Ising network of seven spins with a mode that stretches one bond and shortens another

With Pauli matrices X, Y, Z, and no cut-off on the quanta, whose energy is the unit,
H = h + a†a + gV(a + a†), g = 0.5,
h = 0.5(X₁ + X₂ + X₃ + X₄ + X₅ + X₆ + X₇) + 0.25(Z₁Z₂ + Z₂Z₃ + Z₂Z₆ + Z₂Z₇ + Z₃Z₄ + Z₃Z₅ + Z₄Z₅),
V = Z₃Z₅ − Z₄Z₅.
Enclose the lowest energy E.

Bounds are rounded outwards (lower ones down, upper ones up). Gaps come from the printed numbers.

h has the lowest level −3.703. With |A|² = A†A, dropping |a + gV|² leaves h − 0.25V² ≥ −4.403, where
V² = 2 − 2Z₃Z₄.
The bound ignores the commutators
C = [h, V] = −i(Y₃Z₅ + Z₃Y₅ − Y₄Z₅ − Z₄Y₅),
D = [V, C] = −2(X₃ + X₄) − 4X₅ + 4Z₃Z₄X₅,
C†C = 4 − 2(Y₃Y₄ + Z₃Z₄ − X₃X₅ − X₄X₅).

Eigenstates have ⟨[H, Va]⟩ = ⟨(C − V)a − gV²⟩ = 0. Adding cg times this and its adjoint turns the square into |a + g(1 − c)V − gcC|², and leaves h − g²[(1 + c²)V² − c(1 − c)D + c²C†C]. Its lowest level, a lower bound on E for any c, is at least −4.161 at c = 0.15, −4.130 at 0.2, −4.124 at 0.25, −4.142 at 0.3 and −4.254 at 0.4 (near the best of eleven values tried, 70 ms in all). For c = 0.25 the operator is
h − 0.265625V² + 0.046875D − 0.015625C†C = −0.59375 + 0.5(X₁ + X₂ + X₆ + X₇) + 0.40625(X₃ + X₄) + 0.3125X₅ + 0.25(Z₁Z₂ + Z₂Z₃ + Z₂Z₆ + Z₂Z₇ + Z₃Z₅ + Z₄Z₅) + 0.03125(Y₃Y₄ − X₃X₅ − X₄X₅) + 0.8125Z₃Z₄ + 0.1875Z₃Z₄X₅.

The adiabatic bound works with the coordinate q = (a + a†)/2 instead. The zero-point energy of an oscillator of frequency κ gives a†a ≥ (1 − κ²)q² − (1 − κ)/2, and what is left can be minimized at each q. The lowest level of h + qV is concave in q, so it lies above its chords, and its slope is at most 2 in size. At q = −1.2, −1, …, 1.2 it is at least −5.092, −4.746, −4.422, −4.134, −3.904, −3.754, −3.703, −3.757, −3.909, −4.14, −4.426, −4.749, −5.095. With κ = 0.3 the worst piece is −3.134 − 1.615q + 0.91q² − 0.35, at q ≈ 0.887, so E ≥ −4.201. A finer and wider grid gives −4.197 at κ = 0.3, and a coherent state at q = 0.75 gives E ≤ −3.787.

Ritz gives −3.913 with 1 quantum, −3.976 with 2, −4.0042 with 4 and −4.0057881 with 8. From below, E ≥ x if every 128×128 pivot Fₙ = h + n − x − (n + 1)g²VFₙ₊₁⁻¹V is positive, where a completed square shows Fₙ ≥ n/2 for large n. With that and Ritz at 18 quanta, E is in [−4.0057887, −4.0057886] (0.3 s). Relative to the shift from h's level (≈ 0.303) the gaps are 131% (square), 39% (commutator) and 63% (adiabatic).

uncertified means | h | V² | D | C†C
lowest level at c = 0 | −3.61 | 3.17 | 9.47 | 7.21
at c = 0.25 | −3.63 | 3.08 | 9.38 | 7.31
Ritz state, with ⟨a†a⟩ ≈ 0.29 | −3.42 | 3.02 | 6.84 | 7.48

As g varies, with the lower bounds on the left:
g | square | commutator (c) | adiabatic (κ) | E | coherent state
0.125 | −3.741 | −3.725 (0.25) | −3.728 (0.95) | [−3.717, −3.716] | −3.702
0.25 | −3.858 | −3.795 (0.25) | −3.795 (0.82) | [−3.760, −3.759] | −3.702
0.375 | −4.072 | −3.922 (0.25) | −3.932 (0.6) | [−3.846, −3.845] | −3.702
0.5 | −4.403 | −4.124 (0.25) | −4.197 (0.3) | [−4.006, −4.005] | −3.787
0.75 | −5.476 | −4.965 (0.15) | −5.288 (0.1) | [−4.855, −4.854] | −4.815
1 | −7.117 | −6.705 (0.05) | −6.985 (0.05) | [−6.506, −6.505] | −6.499